Ground-state bootstrap of a soft mode with two components

On the whole of ℝ², with ħ = 1, H = ½(p_x² + p_y²) + V and
  V = 3(x² + y²) − 0.1(x² + y²)² + 3x²y² + 0.1(x² + y²)³ + 3(x + y).
Bound the ground energy E₀ on both sides.

Bounds, including derived ones, are rounded outwards (lower ones down, upper ones up). Widths and growth factors come from the printed numbers, and keep two significant digits.

Expanded, V = 0.1x⁶ + 0.3x⁴y² + 0.3x²y⁴ + 0.1y⁶ − 0.1x⁴ + 2.8x²y² − 0.1y⁴ + 3x² + 3y² + 3x + 3y. The ground state is invariant under (x, y) → (y, x). The partial derivatives of V are
  V_x = 0.6x⁵ + 1.2x³y² + 0.6xy⁴ − 0.4x³ + 5.6xy² + 6x + 3
  V_y = 0.6x⁴y + 1.2x²y³ + 0.6y⁵ + 5.6x²y − 0.4y³ + 6y + 3
Stationarity, ⟨[H, O]⟩ = 0, gives
  O = xp_x: ⟨p_x²⟩ = 0.6⟨x⁶⟩ + 1.2⟨x⁴y²⟩ + 0.6⟨x²y⁴⟩ − 0.4⟨x⁴⟩ + 5.6⟨x²y²⟩ + 6⟨x²⟩ + 3⟨x⟩
  O = p_x: 0.6⟨x⁵⟩ + 1.2⟨x³y²⟩ + 0.6⟨xy⁴⟩ − 0.4⟨x³⟩ + 5.6⟨xy²⟩ + 6⟨x⟩ + 3 = 0
So E₀ = ⟨ε⟩, with ε = 0.4x⁶ + 1.2x⁴y² + 1.2x²y⁴ + 0.4y⁶ − 0.3x⁴ + 8.4x²y² − 0.3y⁴ + 6x² + 6y² + 4.5x + 4.5y.

Every state has ⟨O†O⟩ ≥ 0, and the ground state also has ⟨O†[H, O]⟩ ≥ 0, as O cannot lower its energy. For O = ∂_x + W, with a polynomial W, these are ⟨P⟩ ≥ 0 and ⟨N⟩ ≥ 0, where
  P = xV_x + W² − W_x, N = ½V_xx − 2WV_x + 0.5|∇W|², and likewise in the other variables.

From below:
  O = ∂_x + 1.09 + 2.56x + 0.032y − 0.041x² − 0.198xy + 0.006y² + 0.035x³ − 0.1x²y + 0.557xy² + 0.087y³: P₁ = 0.601225x⁶ − 0.007x⁵y + 1.24899x⁴y² − 0.10531x³y³ + 0.892849x²y⁴ + 0.096918xy⁵ + 0.007569y⁶ − 0.00287x⁵ − 0.00566x⁴y − 0.005654x³y² − 0.228906x²y³ − 0.027768xy⁴ + 0.001044y⁵ − 0.219119x⁴ − 0.493524x³y + 8.484152x²y² + 0.478712xy³ + 0.005604y⁴ − 0.13362x³ − 1.234384x²y + 1.232308xy² + 0.190044y³ + 12.35922x² − 0.0678xy − 0.542896y² + 8.6628x + 0.26776y − 1.3719
  O = ∂_y + 1.09 + 0.032x + 2.56y + 0.006x² − 0.198xy − 0.041y² + 0.087x³ + 0.557x²y − 0.1xy² + 0.035y³: P₂ = 0.007569x⁶ + 0.096918x⁵y + 0.892849x⁴y² − 0.10531x³y³ + 1.24899x²y⁴ − 0.007xy⁵ + 0.601225y⁶ + 0.001044x⁵ − 0.027768x⁴y − 0.228906x³y² − 0.005654x²y³ − 0.00566xy⁴ − 0.00287y⁵ + 0.005604x⁴ + 0.478712x³y + 8.484152x²y² − 0.493524xy³ − 0.219119y⁴ + 0.190044x³ + 1.232308x²y − 1.234384xy² − 0.13362y³ − 0.542896x² − 0.0678xy + 12.35922y² + 0.26776x + 8.6628y − 1.3719
  ε − 0.499P₁ − 0.499P₂ − 0.001V_x − 0.001V_y = 0.096211794x⁶ − 0.044869082x⁵y + 0.131222339x⁴y² + 0.10509938x³y³ + 0.131222339x²y⁴ − 0.044869082xy⁵ + 0.096211794y⁶ + 0.000311174x⁵ + 0.016080572x⁴y + 0.11584544x³y² + 0.11584544x²y³ + 0.016080572xy⁴ + 0.000311174y⁵ − 0.193456015x⁴ + 0.007391188x³y − 0.067183696x²y² + 0.007391188xy³ − 0.193456015y⁴ − 0.027755576x³ − 0.004564076x²y − 0.004564076xy² − 0.027755576y³ + 0.103654324x² + 0.0676644xy + 0.103654324y² + 0.03765056x + 0.03765056y + 1.3631562
This is 1.356 plus a sum of squares, whose exact Gram matrix has size 10.
Hence E₀ ≥ 1.356.

From above:
  O = ∂_x + 3.1x + 0.2xy − 0.2y² + 0.1x²y − 0.1y³: N₃ = −0.12x⁷y − 0.12x⁵y³ + 0.12x³y⁵ + 0.12xy⁷ − 0.24x⁶y + 0.24x⁵y² − 0.48x⁴y³ + 0.48x³y⁴ − 0.24x²y⁵ + 0.24xy⁶ − 3.72x⁶ + 0.08x⁵y − 7.44x⁴y² − 1.2x³y³ − 3.72x²y⁴ + 1.12xy⁵ + 0.16x⁴y − 0.16x³y² − 2.24x²y³ + 2.24xy⁴ + 3.985x⁴ − 1.2x³y − 32.93x²y² + 1.2xy³ + 0.345y⁴ + 0.02x³ − 3.04x²y + 2.38xy² + 0.72y³ − 37.78x² − 0.66xy + 4.1y² − 18.6x + 0.62y + 7.805
  O = ∂_y + 3.1y − 0.2x² + 0.2xy − 0.1x³ + 0.1xy²: N₄ = 0.12x⁷y + 0.12x⁵y³ − 0.12x³y⁵ − 0.12xy⁷ + 0.24x⁶y − 0.24x⁵y² + 0.48x⁴y³ − 0.48x³y⁴ + 0.24x²y⁵ − 0.24xy⁶ + 1.12x⁵y − 3.72x⁴y² − 1.2x³y³ − 7.44x²y⁴ + 0.08xy⁵ − 3.72y⁶ + 2.24x⁴y − 2.24x³y² − 0.16x²y³ + 0.16xy⁴ + 0.345x⁴ + 1.2x³y − 32.93x²y² − 1.2xy³ + 3.985y⁴ + 0.72x³ + 2.38x²y − 3.04xy² + 0.02y³ + 4.1x² − 0.66xy − 37.78y² + 0.62x − 18.6y + 7.805
  −ε − 0.186N₃ − 0.186N₄ + 0.207V_x + 0.207V_y = 0.29192x⁶ − 0.2232x⁵y + 0.87576x⁴y² + 0.4464x³y³ + 0.87576x²y⁴ − 0.2232xy⁵ + 0.29192y⁶ + 0.1242x⁵ − 0.3222x⁴y + 0.6948x³y² + 0.6948x²y³ − 0.3222xy⁴ + 0.1242y⁵ − 0.50538x⁴ + 3.84996x²y² − 0.50538y⁴ − 0.22044x³ + 1.28196x²y + 1.28196xy² − 0.22044y³ + 0.26448x² + 0.24552xy + 0.26448y² + 0.08628x + 0.08628y − 1.66146
This is −1.7 plus a sum of squares, whose exact Gram matrix has size 10.
Hence E₀ ≤ 1.7.

Give weight 1 to x and y and weight 3 to each momentum. Both conditions, for all O up to a total weight, and stationarity, for products of two such O, form a semidefinite program in the moments. Its least and greatest ⟨H⟩ bound E₀, and its duals are checked exactly. The width between the bounds is relative to the zero-point energy, E₀ − min V ≈ 2.76.

constraints | free moments | lower | upper | width | seconds
⟨V⟩ with position moments only | 15 | −1.3768 | none | — | 0.02
weight 3, without ⟨O†[H, O]⟩ ≥ 0 | 14 | 1.358 | none | — | 0.03
weight 3 (12 operators) | 19 | 1.358 | 1.51 | 0.055 | 0.05
weight 4 (21 operators) | 34 | 1.3783 | 1.3817 | 0.0012 | 0.1
weight 5 (33 operators) | 52 | 1.379426 | 1.379489 | 2.3×10⁻⁵ | 0.4
weight 6 (51 operators) | 70 | 1.37944641 | 1.37944699 | 2.1×10⁻⁷ | 1

Trial states give E₀ ≤ 1.410 (Hartree product) and E₀ ≤ 1.37944653 (44 oscillator states a variable). The bootstrap's upper bound passes the first at weight 4.

With constraints left out at weight 4, each bound's distance from the opposite end of the best interval, [1.37944641, 1.37944653], grows by the factor in brackets:

restriction | lower | upper
momenta appear in no product | 1.3720 (×6.5) | 1.474 (×42)
no O above weight 3 mixes variables | 1.3735 (×5.2) | 1.451 (×32)
⟨O†O⟩ only without momenta | 0.23 (×1000) | 1.466 (×38)
⟨O†[H, O]⟩ ≥ 0 only to weight 3, stationarity kept | 1.3733 (×5.4) | 1.3847 (×2.3)
⟨O†O⟩ only to weight 3 | 1.358 (×19) | 1.470 (×40)

The same constraints bound other means. The further columns are uncertified.

mean of | certified at weight 4 | a loose optimum at weight 3, without ⟨O†[H, O]⟩ ≥ 0 | Hartree product state
x | [−0.37501, −0.37461] | −0.38 | −0.36
x² | [0.31645, 0.31737] | 0.32 | 0.30
xy | [0.12367, 0.12416] | 0.12 | 0.13
x⁴ | [0.2591, 0.2625] | 0.27 | 0.24
p_x² | [1.4426, 1.4452] | 1.42 | 1.46

O = x − y − 0.03x² + 0.03y² − 0.01x³ + 0.07x²y − 0.07xy² + 0.01y³ has zero mean, ⟨O[H, O]⟩ ≤ 1.019 and ⟨O²⟩ ≥ 0.3926, so E₁ − E₀ ≤ 2.596 (diagonalization gives 2.586). The variance of x is at least 0.175, so the dipole sum rule makes its polarizability at least 4 × 0.175² ≥ 0.122. The harmonic approximation min V + ½Σω, with min V ≈ −1.377 and ω ≈ 2.20, 3.04, gives 1.243, which is provably too low.